Quantum Max Cut on a graph with 7 vertices and 13 edges

On 7 qubits, hᵢⱼ = (1 − SWAPᵢⱼ)/2 projects on a singlet. Bound the top eigenvalue λ of Σ hᵢⱼ over the 13 edges 1–2, 1–6, 2–3, 2–4, 2–5, 3–4, 3–6, 4–5, 4–6, 4–7, 5–6, 5–7, 6–7.

Bounds are rounded outwards (lower ones down, upper ones up). Percentages come from the printed bounds, and the share of λ that the matching achieves is rounded down.

Any state's score bounds λ from below. A maximum cut, {1,3,5,7} | {2,4,6}, misses 2–4, 4–6, 5–7, and scores 10/2 as a product state. Singlets on the matching 2–5, 3–6, 4–7 leave 1/4 on the other edges, and score 3 + 10/4 = 5.5.

From above, a star of d edges has Σh ≤ (d+1)/2, so the positive parts of 2⟨h⟩ − 1 form a fractional matching. Its dual, yᵢ + yⱼ ≥ 1 with y = 1/2 on every vertex, gives λ ≤ (13 + 3.5)/2 = 8.25.

Squares of Hermitian operators are nonnegative, and expand by h² = h and {hᵢⱼ, hᵢₖ} = (hᵢⱼ + hᵢₖ − hⱼₖ)/2.
  (3 − 2(h₁₂ + h₁₆))² = 9 − 6(h₁₂ + h₁₆) − 2h₂₆, weight 1
  (8 − 4h₁₂ − 2(h₂₃ + h₂₄) − 5h₂₅)² = 64 − 30h₁₂ − 17(h₂₃ + h₂₄) − 35h₂₅ − 4(h₁₃ + h₁₄) − 10h₁₅ − 2h₃₄ − 5(h₃₅ + h₄₅), weight 2
  (5 − 2(h₁₆ + h₃₆ + h₄₆ + h₅₆ + h₆₇))² = 25 − 8(h₁₆ + h₃₆ + h₄₆ + h₅₆ + h₆₇) − 2(h₁₃ + h₁₄ + h₁₅ + h₁₇ + h₃₄ + h₃₅ + h₃₇ + h₄₅ + h₄₇ + h₅₇), weight 8
  (3 − 2(h₂₃ + h₂₄ + h₃₄))² = 9 − 6(h₂₃ + h₂₄ + h₃₄), weight 6
  (3 − 2(h₃₄ + h₃₆ + h₄₆))² = 9 − 6(h₃₄ + h₃₆ + h₄₆), weight 1
  (3 − 2(h₄₅ + h₄₇ + h₅₇))² = 9 − 6(h₄₅ + h₄₇ + h₅₇), weight 8
  (3 − 2(h₅₆ + h₅₇ + h₆₇))² = 9 − 6(h₅₆ + h₅₇ + h₆₇), weight 1
The weighted sum is ≥ 0, with constant 9 + 2×64 + 8×25 + 6×9 + 9 + 8×9 + 9 = 481. Dropping non-edges, each coefficient of −h should reach 70:
  1–2: 6 + 2×30 = 66, short by 4
  1–6: 6 + 8×8 = 70
  2–3: 2×17 + 6×6 = 70
  2–4: 2×17 + 6×6 = 70
  2–5: 2×35 = 70
  3–4: 2×2 + 8×2 + 6×6 + 6 = 62, short by 8
  3–6: 8×8 + 6 = 70
  4–5: 2×5 + 8×2 + 8×6 = 74
  4–6: 8×8 + 6 = 70
  4–7: 8×2 + 8×6 = 64, short by 6
  5–6: 8×8 + 6 = 70
  5–7: 8×2 + 8×6 + 6 = 70
  6–7: 8×8 + 6 = 70
Since h ≤ 1, λ ≤ (481 + 18)/70 < 7.1286.

Diagonalization certifies 6.60538 ≤ λ ≤ 6.60539. Measured from the lower end, the stars are 25% off and these squares 7.9%. At level k of a hierarchy, a semidefinite program finds the best sum of squares of degree-k polynomials in Paulis or swaps:
  Pauli level 1 (21 moments): λ ≤ 8.7475, 32% off
  swap level 1 (126 moments): λ ≤ 6.6350, 0.45% off
  Pauli level 2 (126 moments): λ ≤ 6.6119, 0.099% off
  swap level 2 (231 moments, 1 s): λ ≤ 6.60539, <0.001% off

Uncertified ⟨h⟩ at swap level 1 (in brackets, the top eigenstate): 0.69 (0.68) on 1–2, 0.69 (0.67) on 1–6, 0.54 (0.56) on 2–3, 0.34 (0.30) on 2–4, 0.68 (0.70) on 2–5, 0.48 (0.45) on 3–4, 0.62 (0.63) on 3–6, 0.23 (0.26) on 4–5, 0.23 (0.19) on 4–6, 0.87 (0.92) on 4–7, 0.63 (0.66) on 5–6, 0.37 (0.26) on 5–7, 0.27 (0.33) on 6–7. The relaxation puts 7.569 on the 21 pairs within {1…7}, where a total spin ≥ 1/2 allows (7 − 1)(7 + 3)/8 = 7.5. That constraint alone gives 6.6247, closing 35% of the gap.

Total spin 7/2 scores 0. For each lower total spin S, the top eigenvalue, and its bound from swap level 1 with ⟨hS²⟩ = S(S+1)⟨h⟩ imposed:
  S = 5/2, irrep [6,1], dimension 7 − 1 = 6: 3.307; bound 3.307
  S = 3/2, irrep [5,2], dimension 21 − 7 = 14: 5.577; bound 5.580
  S = 1/2, irrep [4,3], dimension 35 − 21 = 14: 6.605; bound 6.613
Only S = 1/2 has a bound reaching λ.

By the printed squares alone, the matching achieves 5.5/7.1286 ≥ 77.1% of λ.